A gap from dropping squares of the density: one C–S σ bond and four lone pairs of methanesulfenic acid

Methanesulfenic acid (CH₄OS, SMILES CSO). Bond lengths in Å: C–S 1.82. We keep 10 electrons in 6 delocalized RHF/cc-pVDZ orbitals, named by their main parts, and freeze the other 24. Filled in the mean field: 1 = σ(C–S) + sp(S), 2 = sp(O), 3 = σ(C–S) − sp(S) + p(O), 4 = σ(C–S) − sp(S) − p(O), 5 = p(S). Empty: 6 = σ*(C–S).
H = Σ h_pq E_pq + ½ Σ (pq|rs) (E_pq E_rs − δ_qr E_ps), where E_pq = a†_p↑ a_q↑ + a†_p↓ a_q↓. It is defined by these rounded integrals, in millihartree, with h_pq = h_qp and (pq|rs) = (qp|rs) = (rs|pq). Any others are small, and are set to zero.
h11 = −4053, h22 = −4496, h33 = −3981, h44 = −3783, h55 = −3546, h66 = −3001, h13 = −8, h14 = 47, h15 = 22, h16 = 336, h23 = −1, h24 = 20, h25 = −75, h26 = −21, h34 = 290, h35 = 29, h36 = 74, h45 = −28, h46 = 232, h56 = 11
(11|11) = 536, (11|22) = 248, (11|33) = 350, (11|44) = 374, (11|55) = 446, (11|66) = 464, (22|22) = 867, (22|33) = 486, (22|44) = 452, (22|55) = 282, (22|66) = 250, (33|33) = 451, (33|44) = 428, (33|55) = 349, (33|66) = 333, (44|44) = 425, (44|55) = 347, (44|66) = 361, (55|55) = 468, (55|66) = 369, (66|66) = 496
(12|12) = 3, (13|13) = 51, (14|14) = 69, (15|15) = 81, (16|16) = 74, (23|23) = 46, (24|24) = 45, (25|25) = 19, (26|26) = 4, (34|34) = 169, (35|35) = 21, (36|36) = 41, (45|45) = 21, (46|46) = 62, (56|56) = 20
(11|12) = −13, (11|13) = 13, (11|14) = 31, (11|15) = 1, (11|16) = −64, (11|23) = 6, (11|24) = 2, (11|25) = −25, (11|26) = 7, (11|34) = 99, (11|35) = 13, (11|36) = −12, (11|45) = −10, (11|46) = 8, (11|56) = 2, (22|12) = 24, (22|13) = 13, (22|14) = −17, (22|15) = −5, (22|16) = −20, (22|23) = −10, (22|24) = −19, (22|25) = 85, (22|26) = −2, (22|34) = −223, (22|35) = −28, (22|36) = 25, (22|45) = 24, (22|46) = −57, (22|56) = −5, (33|12) = 1, (33|13) = −4, (33|14) = −18, (33|15) = −3, (33|16) = −19, (33|23) = −1, (33|24) = −1, (33|25) = 18, (33|26) = 1, (33|34) = −81, (33|35) = −10, (33|36) = −7, (33|45) = 11, (33|46) = −41, (33|56) = −4, (44|13) = 6, (44|14) = −2, (44|15) = 3, (44|16) = −10, (44|23) = 2, (44|24) = −4, (44|25) = 15, (44|26) = 2, (44|34) = −54, (44|35) = −11, (44|36) = 7, (44|45) = 6, (44|46) = −20, (44|56) = −2, (55|12) = −12, (55|13) = −27, (55|14) = −24, (55|15) = −7, (55|16) = −64, (55|23) = 2, (55|24) = 8, (55|25) = −25, (55|26) = 4, (55|34) = 59, (55|35) = 12, (55|36) = −34, (55|45) = −10, (55|46) = −28, (66|12) = −9, (66|13) = 43, (66|14) = 65, (66|15) = 2, (66|23) = 6, (66|24) = −1, (66|25) = −17, (66|26) = 6, (66|34) = 79, (66|35) = 9, (66|36) = 23, (66|45) = −4, (66|46) = 55, (66|56) = 5
(12|13) = 1, (12|14) = 1, (12|15) = −9, (12|16) = 3, (12|23) = 1, (12|24) = −4, (12|25) = 6, (12|26) = −1, (12|34) = −13, (12|35) = 1, (12|36) = 4, (12|45) = 4, (12|56) = 3, (13|14) = 56, (13|15) = 6, (13|16) = 4, (13|23) = 2, (13|24) = −8, (13|25) = 4, (13|26) = 3, (13|34) = −16, (13|35) = −3, (13|36) = 29, (13|45) = 2, (13|46) = 34, (13|56) = 1, (14|15) = −3, (14|16) = 9, (14|24) = −5, (14|25) = 1, (14|26) = 3, (14|34) = 7, (14|35) = 2, (14|36) = 33, (14|45) = 3, (14|46) = 46, (14|56) = 6, (15|16) = 1, (15|23) = 3, (15|24) = 2, (15|25) = −7, (15|26) = 3, (15|34) = 1, (15|35) = −23, (15|36) = 1, (15|45) = −22, (15|46) = 5, (15|56) = −28, (16|24) = 1, (16|25) = 6, (16|26) = −3, (16|34) = 5, (16|35) = −1, (16|36) = 24, (16|45) = 5, (16|46) = 35, (16|56) = 2, (23|24) = −43, (23|25) = −8, (23|26) = 9, (23|34) = 5, (23|35) = 4, (23|36) = 1, (23|45) = −9, (23|56) = 2, (24|25) = 1, (24|26) = −9, (24|34) = 9, (24|35) = −7, (24|36) = −7, (24|45) = 3, (24|46) = −2, (24|56) = −2, (25|26) = −3, (25|34) = −38, (25|35) = −4, (25|36) = 9, (25|45) = 8, (25|46) = −4, (25|56) = 1, (26|34) = 1, (26|35) = 2, (26|36) = 1, (26|45) = −2, (26|46) = 2, (26|56) = −2, (34|35) = 20, (34|36) = −25, (34|45) = −17, (34|46) = 27, (34|56) = 4, (35|36) = −3, (35|45) = 14, (35|46) = 3, (36|45) = 4, (36|46) = 39, (36|56) = 3, (45|46) = −1, (46|56) = 2

The aim is a proved window on the lowest singlet level, with a gap that comes from an operator below H whose levels can be written down. The exact low levels and their states were computed first, by diagonalization. No proof relies on them, but they were used to pose the problem, and help to choose where to start, which bounds to try or keep and when to stop. A ket such as |2222ud⟩ is the normalized, spin-adapted configuration with those occupations n1, n2, …, where u and d are single electrons that raise and lower the running spin by ½ (Condon–Shortley phases, creators in orbital order). Numbers are shown rounded, so 0.00 need not be exactly zero, and bounds are rounded outwards. Any number whose inputs aren't all shown comes from unrounded values, and a list of the lowest or largest may stop within a tie.

Setting up
E₁ ≤ E₂ ≤ … are the levels of H on the 21 singlet configurations of 10 electrons.
Measure energies from ⟨222220|H|222220⟩ = −22973. The mean field of |222220⟩, F_pq = h_pq + Σ_r n_r [(pq|rr) − ½(pr|rq)], has F11 = −885, F22 = −806, F33 = −591, F44 = −460, F55 = −372 and F66 = 352, with the rest at most 3 in size.
The lowest diagonal energies:
  |222220⟩ at 0
  ⟨2222ud|H|2222ud⟩ = F66 − F55 − (55|66) + 2(56|56) = 352 + 372 − 369 + 2·20 = 395 (p(S) → σ*)
  ⟨222u2d|H|222u2d⟩ = F66 − F44 − (44|66) + 2(46|46) = 352 + 460 − 361 + 2·62 = 575
  ⟨22u22d|H|22u22d⟩ = F66 − F33 − (33|66) + 2(36|36) = 352 + 591 − 333 + 2·41 = 692
  |2u222d⟩ at 916, |u2222d⟩ at 921

A trial state for E₁
Let ψ be the normalized lowest state in a trial space of selected configurations, with the mean μ (an upper bound), the residual r = (H − μ)ψ and the variance σ² = |r|². Select |222220⟩. Then μ = 0.0 and σ² = 18100. Adding a configuration f, with residual r and Δ = H_ff − μ, should lower μ by the second-order gain √(Δ²/4 + r²) − Δ/2 ≈ r²/Δ. Each addition cancels its share of σ², but brings new residuals.
Candidates to add:
  |222022⟩: r = 62, Δ = 1225, gain 3.1, share 21%
  |22ud22⟩: r = −55, Δ = 1563, gain 1.9, share 17%
  |220222⟩: r = 41, Δ = 1583, gain 1.1, share 9%
  |u22d22⟩: r = −49.5, Δ = 1474, gain 1.7, share 14%
  |u2d222⟩: r = −34, Δ = 1598, gain 0.72, share 6%
  |022222⟩: r = 74, Δ = 1798, gain 3.0, share 30%
Add all but |220222⟩ and |u2d222⟩, the best four of these for μ. Then μ = −11.2 and σ² = 3680. If the first level is E and the second is at least β > μ, then ⟨(H − E)(H − β)⟩ ≥ 0 gives Temple's bound E ≥ μ − σ²/(β − μ), whose last term is the loss.

Dropping every square
For any occupations ν, put ρ_pp = n_p − ν_p and, for p < q, ρ_pq = E_pq + E_qp. With a and b running over these pairs, H = c + Σ u_a ρ_a + W, where W = ½ Σ (a|b) ρ_a ρ_b and u_pq = h_pq + Σ_r [ν_r (pq|rr) − ½(pr|rq)]. Any part of W with a positive definite matrix is a sum of squares and can be dropped, as in Onsager's argument.
Take ν from |222220⟩, so that u_pq = F_pq + ½ Σ_r (ν_r − 1)(pr|rq):
  u11 = −885 + ½(536 + 3 + 51 + 69 + 81 − 74) = −552
  u22 = −806 + ½(3 + 867 + 46 + 45 + 19 − 4) = −318
  u33 = −591 + ½(51 + 46 + 451 + 169 + 21 − 41) = −242.5
  u44 = −460 + ½(69 + 45 + 169 + 425 + 21 − 62) = −126.5
  u55 = −372 + ½(81 + 19 + 21 + 21 + 468 − 20) = −77
  u66 = 352 + ½(74 + 4 + 41 + 62 + 20 − 496) = 204.5
  u14 = 0 + ½(31 − 4 − 16 − 2 − 22 − 35) = −24
  u25 = 3 + ½(−9 + 85 + 4 + 3 − 25 + 2) = 33
  u34 = −2 + ½(56 − 43 − 81 − 54 + 14 − 39) = −75.5
  u46 = 1 + ½(9 − 9 − 25 − 20 − 55) = −49
  u12 = 1, u13 = −15, u15 = −1, u16 = −9, u23 = −1, u24 = −4.5, u26 = −0.5, u35 = −12, u36 = 4, u45 = 6, u56 = −6.5
There W has the mean ½ Σ (pq|pq)⟨ρ_pq²⟩ = 74 + 4 + 41 + 62 + 20 = 201, so c = −201. The rounded matrix (a|b) is positive definite, by an exact check, once 1.5 is added to each (pq|pq) with p < q. As ρ_pq² ≤ 4, this shows that W ≥ −½·1.5·4·15 = −45. That leaves the one-electron operator 2386 + Σ u_pq E_pq. Rotating the orbitals to diagonalize u turns its diagonal into −554.8, −322.6, −278.5, −98.7, −69.2 and 212.4. The lowest fillings in this sector:
  222220, one singlet: 2386 − 2·554.8 − 2·322.6 − 2·278.5 − 2·98.7 − 2·69.25 = −261.7
  222211, one singlet: −261.7 + 69.2 + 212.4 = 19.9
  222121, one singlet: −261.7 + 98.7 + 212.4 = 49.4
So E₁ ≥ −262 and E₂ ≥ 19. With β = 19, E₁ ≥ −11.2 − 3680/30.2 = −134.

Keeping the Coulomb terms
For a diagonal bound, keep back C = ½κ Σ (pp|qq) ρ_pp ρ_qq − ½η Σ ρ_pp² from W, and borrow ½ε ρ_pq² for each p < q, with ε large enough that the rest is positive definite given Σ ρ_pp = 0. Since ρ_pq is at most m = 2 − |n_p + n_q − 2| in size, H is at least the diagonal B = c + Σ u_pp ρ_pp + C − Σ |u_pq| m − ½ε Σ m². Scan 21 pairs of κ and η. With β for level 2 of B, these rows have the best pair and some others:
  κ = 0 and η = 0: ε = 1.5, β = −107
  κ = 0.5 and η = 0: ε = 156.5, β = −1223
  κ = 0.8 and η = 0: ε = 671.5, β = −6254
  κ = 1 and η = 5: ε = 19159, β = −191069
  κ = 1 and η = 10: ε = 9485, β = −94349
  κ = 1 and η = 20: ε = 4648, β = −46019
  κ = 1 and η = 40: ε = 2229.5, β = −21914
With κ = 0 and η = 0, an exact check allows ε = 1.5, and B is lowest in this sector for these occupations:
  222220, one singlet: −201 + 0 + 0 − 138 − 15 = −354
  222121, one singlet: −201 + 331 + 0 − 228 − 9 = −107
  222211, one singlet: −201 + 281.5 + 0 − 127.5 − 9 = −56
So E₁ ≥ −354 and E₂ ≥ −107. With β = −107, which isn't above μ, there's no bound yet.

Giving the squares back to the lowest configurations
On |222220⟩, |222u2d⟩, |2222ud⟩, |22u22d⟩, |222022⟩ and |222ud2⟩, B is −354, −107, −56, 60.5, 128 and 185, whereas H_ff is 0, 575, 395, 692, 1225 and 1022. On the rest, B ≥ 203. Of six such sets of lowest configurations that were tried, this one best combines a wide gap with a small matrix.
Let i and j run over a model space, and on the span of the other configurations let H be at least a diagonal matrix with entries b_f > e. Completing the square in their amplitudes folds them into the effective Hamiltonian M_ij = H_ij − Σ_f H_if H_fj/(b_f − e) (Löwdin's partitioning). As H − e has no more negative eigenvalues than M − e, and M falls as e rises, level k is at least the lesser of e and M's k-th eigenvalue.
Fold into |222220⟩, |222u2d⟩, |2222ud⟩, |22u22d⟩, |222022⟩ and |222ud2⟩, with b_f = B_f and e = 200. This e is a round value near the best one, which was found numerically. The largest terms:
  |222202⟩: couplings 20, 0, 5.7, 0, 21, 0; H_ff = 976, b_f − e = 30
  |22u2d2⟩: couplings −4.2, 8, −56, −11, 24, −44; H_ff = 1190, b_f − e = 152.5
  |22ud22⟩: couplings −55, 12, 7, −122, 242, −41; H_ff = 1563, b_f − e = 101.5
  |220222⟩: couplings 41, 35, 4.2, 41, 169, −28; H_ff = 1583, b_f − e = 263
  |2u222d⟩: couplings 2.8, 4, 10, −6, 2.8, −6; H_ff = 916, b_f − e = 3.5
  |u222d2⟩: couplings −2.8, 11, −92, 0, −4.2, −141; H_ff = 1412, b_f − e = 519.5
  |u22d22⟩: couplings −49, 36, 10, 39, 137, 4; H_ff = 1474, b_f − e = 468.5
Then:
  M11 = 0 − 55²/101.5 − 20²/30 − 41²/263 − … = −65
  M22 = 575 − 35²/263 − 4²/3.5 − 36²/468.5 − … = 558
  M33 = 395 − 10²/3.5 − 56²/152.5 − 92²/519.5 − … = 327
  M44 = 692 − 122²/101.5 − 6²/3.5 − 41²/263 − … = 524
  M45 = −38 + 122·242/101.5 − 41·169/263 − 39·137/468.5 + … = 224
M's lower triangle:
  |222220⟩: −65
  |222u2d⟩: 6, 558
  |2222ud⟩: −11, −1, 327
  |22u22d⟩: −64, 14, 19, 524
  |222022⟩: 160, 43, −24, 224, 452
  |222ud2⟩: −17, 14, −102, −53, 104, 925
Its lowest eigenvalues are −139, 294, 326, 550 and 724. So E₂ ≥ 200. With β = 200, E₁ ≥ −11.2 − 3680/211 = −28.7.
Keeping squares within bonds was also tried, but no square gains enough to keep.

Improving the trial state for E₁
Candidates to add:
  |222202⟩: r = 0.996·20 − 0.039·81 + 0.043·31 − 0.061·21 + … = 16, Δ = 987, gain 0.26, share 7%
  |220222⟩: r = 0.996·41 + 0.044·280 − 0.061·169 − 0.039·51 + … = 41.7, Δ = 1594, gain 1.1, share 47%
  |u2d222⟩: r = −0.996·34 − 0.044·129 − 0.039·69 + 0.043·38 + … = −40, Δ = 1609, gain 0.99, share 43%
Add |220222⟩ and |u2d222⟩, the best two of these for the window. Then μ = −13.50 and σ² = 367. So E₁ ≥ −13.504 − 367/213.5 = −15.23.

Result
So E₁ lies in [−15.23, −13.5], a window of 1.73. Diagonalization gives E₁ = −13.873 and E₂ = 364 (computed).
Temple's loss with each β, for the states with σ² = 3680 and 367:
  no squares kept, β = 19: 120 and 11
  Coulomb terms, β = −107: no bound
  folding, β = 200: 17 and 1.7
  the exact E₂, β = 364: 9.8 and 0.97

A second case: two C–H σ bonds and one C–S σ bond of methanesulfenic acid with its C–S–O angle at 115°

Methanesulfenic acid (CH₄OS, SMILES CSO), with its C–S–O angle set to 115°. Bond lengths in Å: C–S 1.82; C–H4 1.08; C–H5 1.09. We keep 6 electrons in 6 localized RHF/6-31G* orbitals, and freeze the other 28. Filled in the mean field: 1 = σ(C–H5), 2 = σ(C–H4), 3 = σ(C–S). Empty: 4 = σ*(C–S), 5 = σ*(C–H5), 6 = σ*(C–H4).
Now H has these integrals:
h11 = −2944, h22 = −2938, h33 = −2836, h44 = −2085, h55 = −2060, h66 = −2054, h12 = −134, h13 = −134, h14 = −33, h15 = −320, h16 = −37, h23 = −132, h24 = −31, h25 = −36, h26 = −319, h34 = −402, h35 = −21, h36 = −23, h45 = 11, h46 = 13, h56 = 4
(11|11) = 690, (11|22) = 407, (11|33) = 384, (11|44) = 386, (11|55) = 634, (11|66) = 413, (22|22) = 696, (22|33) = 385, (22|44) = 387, (22|55) = 414, (22|66) = 636, (33|33) = 621, (33|44) = 523, (33|55) = 382, (33|66) = 385, (44|44) = 496, (44|55) = 386, (44|66) = 388, (55|55) = 634, (55|66) = 417, (66|66) = 633
(12|12) = 17, (13|13) = 16, (14|14) = 20, (15|15) = 154, (16|16) = 20, (23|23) = 15, (24|24) = 20, (25|25) = 20, (26|26) = 155, (34|34) = 126, (35|35) = 16, (36|36) = 14, (45|45) = 19, (46|46) = 20, (56|56) = 20
(11|12) = 19, (11|13) = 20, (11|14) = 5, (11|15) = −2, (11|16) = 8, (11|23) = −4, (11|24) = −13, (11|25) = 27, (11|26) = 95, (11|34) = 102, (11|35) = 25, (11|36) = −14, (11|45) = 7, (11|46) = −25, (11|56) = 6, (22|12) = 21, (22|13) = −3, (22|14) = −12, (22|15) = 93, (22|16) = 28, (22|23) = 17, (22|24) = 6, (22|25) = 10, (22|26) = −1, (22|34) = 103, (22|35) = −14, (22|36) = 23, (22|45) = −26, (22|46) = 8, (22|56) = 7, (33|12) = −5, (33|13) = 21, (33|14) = 29, (33|15) = 82, (33|16) = −12, (33|23) = 22, (33|24) = 27, (33|25) = −12, (33|26) = 79, (33|34) = 22, (33|35) = 3, (33|36) = 7, (33|45) = 6, (33|46) = 6, (33|56) = −21, (44|12) = 1, (44|13) = 14, (44|14) = 18, (44|15) = 87, (44|16) = −5, (44|23) = 15, (44|24) = 18, (44|25) = −6, (44|26) = 87, (44|34) = 38, (44|35) = 1, (44|36) = 3, (44|45) = −1, (44|56) = −15, (55|12) = 13, (55|13) = 12, (55|15) = −18, (55|16) = 5, (55|23) = 1, (55|24) = −7, (55|25) = 20, (55|26) = 98, (55|34) = 106, (55|35) = 18, (55|36) = −8, (55|46) = −19, (55|56) = 1, (66|12) = 14, (66|13) = 3, (66|14) = −6, (66|15) = 97, (66|16) = 20, (66|23) = 10, (66|24) = 1, (66|25) = 6, (66|26) = −15, (66|34) = 106, (66|35) = −8, (66|36) = 16, (66|45) = −20, (66|46) = 2, (66|56) = 1
(12|13) = −2, (12|14) = −4, (12|15) = 7, (12|16) = 16, (12|23) = −2, (12|24) = −4, (12|25) = 16, (12|26) = 7, (12|34) = 3, (12|35) = 1, (12|36) = 1, (12|45) = −2, (12|46) = −1, (12|56) = 14, (13|14) = 15, (13|15) = 9, (13|16) = −5, (13|23) = −1, (13|24) = 2, (13|25) = 1, (13|26) = 5, (13|34) = 10, (13|35) = 13, (13|36) = −3, (13|45) = 13, (13|46) = −1, (13|56) = −2, (14|15) = 7, (14|16) = −7, (14|23) = 2, (14|24) = 5, (14|25) = −3, (14|26) = 1, (14|34) = −1, (14|35) = 12, (14|36) = −1, (14|45) = 16, (14|46) = 2, (14|56) = −5, (15|16) = 3, (15|23) = 4, (15|24) = 1, (15|25) = −4, (15|26) = 39, (15|34) = 41, (15|35) = −5, (15|45) = −6, (15|46) = −5, (15|56) = −4, (16|23) = 1, (16|24) = −2, (16|25) = 14, (16|26) = −3, (16|35) = −2, (16|36) = 4, (16|45) = −4, (16|46) = 1, (16|56) = 17, (23|24) = 15, (23|25) = −5, (23|26) = 8, (23|34) = 7, (23|35) = −3, (23|36) = 12, (23|45) = −1, (23|46) = 14, (23|56) = −2, (24|25) = −7, (24|26) = 6, (24|35) = −1, (24|36) = 12, (24|45) = 1, (24|46) = 17, (24|56) = −5, (25|26) = 3, (25|35) = 4, (25|36) = −2, (25|45) = 1, (25|46) = −4, (25|56) = 17, (26|34) = 42, (26|36) = −6, (26|45) = −6, (26|46) = −7, (26|56) = −4, (34|35) = 4, (34|36) = 3, (34|45) = −4, (34|46) = −3, (34|56) = −6, (35|36) = −5, (35|45) = 15, (35|46) = −3, (35|56) = 1, (36|45) = −3, (36|46) = 15, (36|56) = 1, (45|46) = −1, (45|56) = −1, (46|56) = −1

The aim is a proved window on the lowest singlet level, with a gap that comes from an operator below H whose levels can be written down. Again the exact levels and states were used to pose the problem, and help to choose where to start, which bounds to try or keep and when to stop.

Setting up
E₁ ≤ E₂ ≤ … are the levels of H on the 175 singlet configurations of 6 electrons.
Measure energies from ⟨222000|H|222000⟩ = 2h11 + 2h22 + 2h33 + (11|11) + (22|22) + (33|33) + 4(11|22) + 4(11|33) + 4(22|33) − 2(12|12) − 2(13|13) − 2(23|23) = −2·2944 − 2·2938 − 2·2836 + 690 + 696 + 621 + 4·407 + 4·384 + 4·385 − 2·17 − 2·16 − 2·15 = −10821. The mean field of |222000⟩ has F11 = −705, F22 = −690, F33 = −708, F44 = 341, F55 = 610, F66 = 625, F12 = −103, F13 = −97, F23 = −99, F45 = −19, F46 = −11 and F56 = −13, with the rest at most 1 in size.
The lowest diagonal energies:
  |222000⟩ at 0
  ⟨2u2d00|H|2u2d00⟩ = F44 − F22 − (22|44) + 2(24|24) = 341 + 690 − 387 + 2·20 = 684 (σ(C–H4) → σ*(C–S))
  ⟨u22d00|H|u22d00⟩ = F44 − F11 − (11|44) + 2(14|14) = 341 + 705 − 386 + 2·20 = 700 (σ(C–H5) → σ*(C–S))
  ⟨22ud00|H|22ud00⟩ = F44 − F33 − (33|44) + 2(34|34) = 341 + 708 − 523 + 2·126 = 778 (σ(C–S) → σ*(C–S))
  |2u20d0⟩ at 926, |u2200d⟩ at 957

A trial state for E₁
Select |222000⟩. Then μ = 0.0 and σ² = 82200.
Candidates to add:
  |220200⟩ (σ(C–S)² → σ*(C–S)²): r = 126, Δ = 1375, gain 11, share 19%
  |2udu0d⟩: r = −54, Δ = 1398.5, gain 2.1, share 4%
  |202002⟩ (σ(C–H4)² → σ*(C–H4)²): r = 155, Δ = 1725, gain 14, share 29%
  |u2dud0⟩: r = −53, Δ = 1402, gain 2.0, share 3%
  |ud20ud⟩: r = −53, Δ = 1568.5, gain 1.8, share 3%
  |022020⟩ (σ(C–H5)² → σ*(C–H5)²): r = 154, Δ = 1726, gain 14, share 29%
Add all but |u2dud0⟩ and |ud20ud⟩, the best four of these for μ. Then μ = −40.1 and σ² = 14200.

Dropping every square
Take ν from |222000⟩, so that u_pq = F_pq + ½ Σ_r (ν_r − 1)(pr|rq):
  u11 = −705 + ½(690 + 17 + 16 − 20 − 154 − 20) = −440.5
  u22 = −690 + ½(17 + 696 + 15 − 20 − 20 − 155) = −423.5
  u33 = −708 + ½(16 + 15 + 621 − 126 − 16 − 14) = −460
  u44 = 341 + ½(20 + 20 + 126 − 496 − 19 − 20) = 156.5
  u55 = 610 + ½(154 + 20 + 16 − 19 − 634 − 20) = 368.5
  u66 = 625 + ½(20 + 155 + 14 − 20 − 20 − 633) = 383
  u12 = −103 + ½(19 + 21 − 1 − 5 + 4 + 3) = −82.5
  u13 = −97 + ½(20 − 2 + 21 + 1 + 5 − 4) = −76.5
  u14 = −1, u15 = 5, u16 = −4, u23 = −79.5, u24 = −1.5, u25 = −1.5, u26 = 4, u34 = −8, u35 = −4, u36 = −3, u45 = −16, u46 = −10.5, u56 = −13
There W has the mean ½ Σ (pq|pq)⟨ρ_pq²⟩ = 20 + 154 + 20 + 20 + 20 + 155 + 126 + 16 + 14 = 545, so c = −545. The rounded matrix (a|b) is positive definite, by an exact check, once 0.5 is added to each (pq|pq) with p < q. As ρ_pq² ≤ 4, this shows that W ≥ −½·0.5·4·15 = −15. That leaves the one-electron operator 2088 + Σ u_pq E_pq. Rotating the orbitals to diagonalize u turns its diagonal into −375.6, −347.6, −601.0, 154.8, 362.7 and 390.7. The lowest fillings in this sector:
  222000, one singlet: 2088 − 2·375.6 − 2·347.6 − 2·601.0 = −560.4
  212100, one singlet: −560.4 + 347.6 + 154.8 = −58.0
  122100, one singlet: −560.4 + 375.6 + 154.8 = −30.0
So E₁ ≥ −561 and E₂ ≥ −58. With β = −58, which isn't above μ, there's no bound yet.

Keeping the Coulomb terms
Scan 21 pairs of κ and η. With β for level 2 of B, these rows have the best pair and some others:
  κ = 0 and η = 0: ε = 0.5, β = −210
  κ = 0.5 and η = 10: ε = 13, β = −340
  κ = 0.5 and η = 20: ε = 7, β = −266
  κ = 0.5 and η = 40: ε = 1, β = −202
  κ = 0.5 and η = 80: ε = 0.5, β = −235
  κ = 0.5 and η = 160: ε = 0.5, β = −315
  κ = 0.8 and η = 40: ε = 96, β = −1859
  κ = 1 and η = 40: ε = 561.5, β = −15806
With κ = 0.5 and η = 40, an exact check allows ε = 1, and B is lowest in this sector for these occupations:
  222000, one singlet: −545 + 0 + 0 − 64 − 18 = −627
  221100, one singlet: −545 + 616.5 − 22.25 − 237 − 14 = −201.75
  212100, one singlet: −545 + 580 + 64.5 − 238 − 14 = −152.5
So E₁ ≥ −627 and E₂ ≥ −202. With β = −202, which isn't above μ, there's no bound yet.

Giving the squares back to the lowest configurations
On |222000⟩, |22ud00⟩, |2u2d00⟩, |u22d00⟩, |2u200d⟩, |u220d0⟩ and |2u20d0⟩, B is −627, −202, −152.5, −129.5, −18, −17.5 and 78, whereas H_ff is 0, 778, 684, 700, 989, 989 and 926. On the rest, B ≥ 115. Of five such sets of lowest configurations that were tried, this one best combines a wide gap with a small matrix.
Fold into |222000⟩, |22ud00⟩, |2u2d00⟩, |u22d00⟩, |2u200d⟩, |u220d0⟩ and |2u20d0⟩, with b_f = B_f and e = 95. This e is a round value near the best one, which was found numerically. The largest terms:
  |22u0d0⟩: couplings 0, −17, −1, 11, 2, 75, 106; H_ff = 968, b_f − e = 26
  |22u00d⟩: couplings −1.4, −11, 10, −1, 77, 2, −2; H_ff = 976, b_f − e = 46.5
  |220200⟩: couplings 126, 23, −9.9, −14, 0, 0, 0; H_ff = 1375, b_f − e = 76
  |2ud200⟩: couplings 0, 16, 80, 5, 3, 0, 4; H_ff = 1302, b_f − e = 119
  |202002⟩: couplings 155, 0, −9.9, 0, −20, 0, −5.7; H_ff = 1725, b_f − e = 437
  |u2200d⟩: couplings −1.4, 1, −3, 0, 83, −13, 14; H_ff = 957, b_f − e = 20
  |022020⟩: couplings 154, 0, 0, −8.5, 0, −24, −9.9; H_ff = 1726, b_f − e = 437
Then:
  M11 = 0 − 126²/76 − 155²/437 − 154²/437 − … = −371
  M22 = 778 − 155²/1034 − 154²/1039 − 17²/26 − … = 683
  M33 = 684 − 80²/119 − 105²/348 − 154²/1096.5 − … = 549
  M44 = 700 − 79²/142 − 104²/369 − 155²/1104.5 − … = 572
  M67 = 82 − 75·106/26 + 13·14/20 − 14·128/545 + … = −220
M's lower triangle:
  |222000⟩: −371
  |22ud00⟩: −39, 683
  |2u2d00⟩: 19, 81, 549
  |u22d00⟩: 25, 84, 103, 572
  |2u200d⟩: 12, 60, −11, 1, 461
  |u220d0⟩: 4, 94, 2, −44, 87, 702
  |2u20d0⟩: 7, 69, −2, −52, −76, −220, 392.6
Its lowest eigenvalues are −374, 225, 420, 472 and 590. So E₂ ≥ 95. With β = 95, E₁ ≥ −40.1 − 14200/135 = −146.
Keeping squares within bonds was also tried, and gives β = −100 (computed), so it isn't used.

Improving the trial state for E₁
The largest |r| are 50 on |ud20ud⟩, 50 on |u2dud0⟩ and 36 on |u2udd0⟩. Totals above each cut:
  above 30: four configurations, gain 4.6, share 51%
  above 20: eight configurations, gain 5.7, share 71%
  above 10: 22 configurations, gain 7.3, share 93%
  above 5: 37 configurations, gain 7.7, share 99%
Add all above 10, and then any whose new residuals are above it, which takes the trial space from five to 31 configurations. Then μ = −47.0 and σ² = 749. So E₁ ≥ −47.03 − 749/142 = −52.4. From here, aim for a window of at most 2 on E₁.
The largest |r| are 7.8 on |0uud2d⟩, 7.8 on |u0udd2⟩ and 7.2 on |2200ud⟩. This step's goal is to bring the window on E₁ below 1.8. Of the cuts on |r| that were tried (5, 3 and 2), take the highest that meets the goal. Add all above 3, and then any whose new residuals are above it, which takes the trial space from 31 to 57 configurations. Then μ = −47.29 and σ² = 191. So E₁ ≥ −47.29 − 191/142 = −48.64.

Result
So E₁ lies in [−48.64, −47.29], a window of 1.35. Diagonalization gives E₁ = −47.377 and E₂ = 532 (computed).
Temple's loss with each β, for the states with σ² = 14200 and 191:
  no squares kept, β = −58: no bound
  Coulomb terms, β = −202: no bound
  folding, β = 95: 110 and 1.3
  the exact E₂, β = 532: 25 and 0.33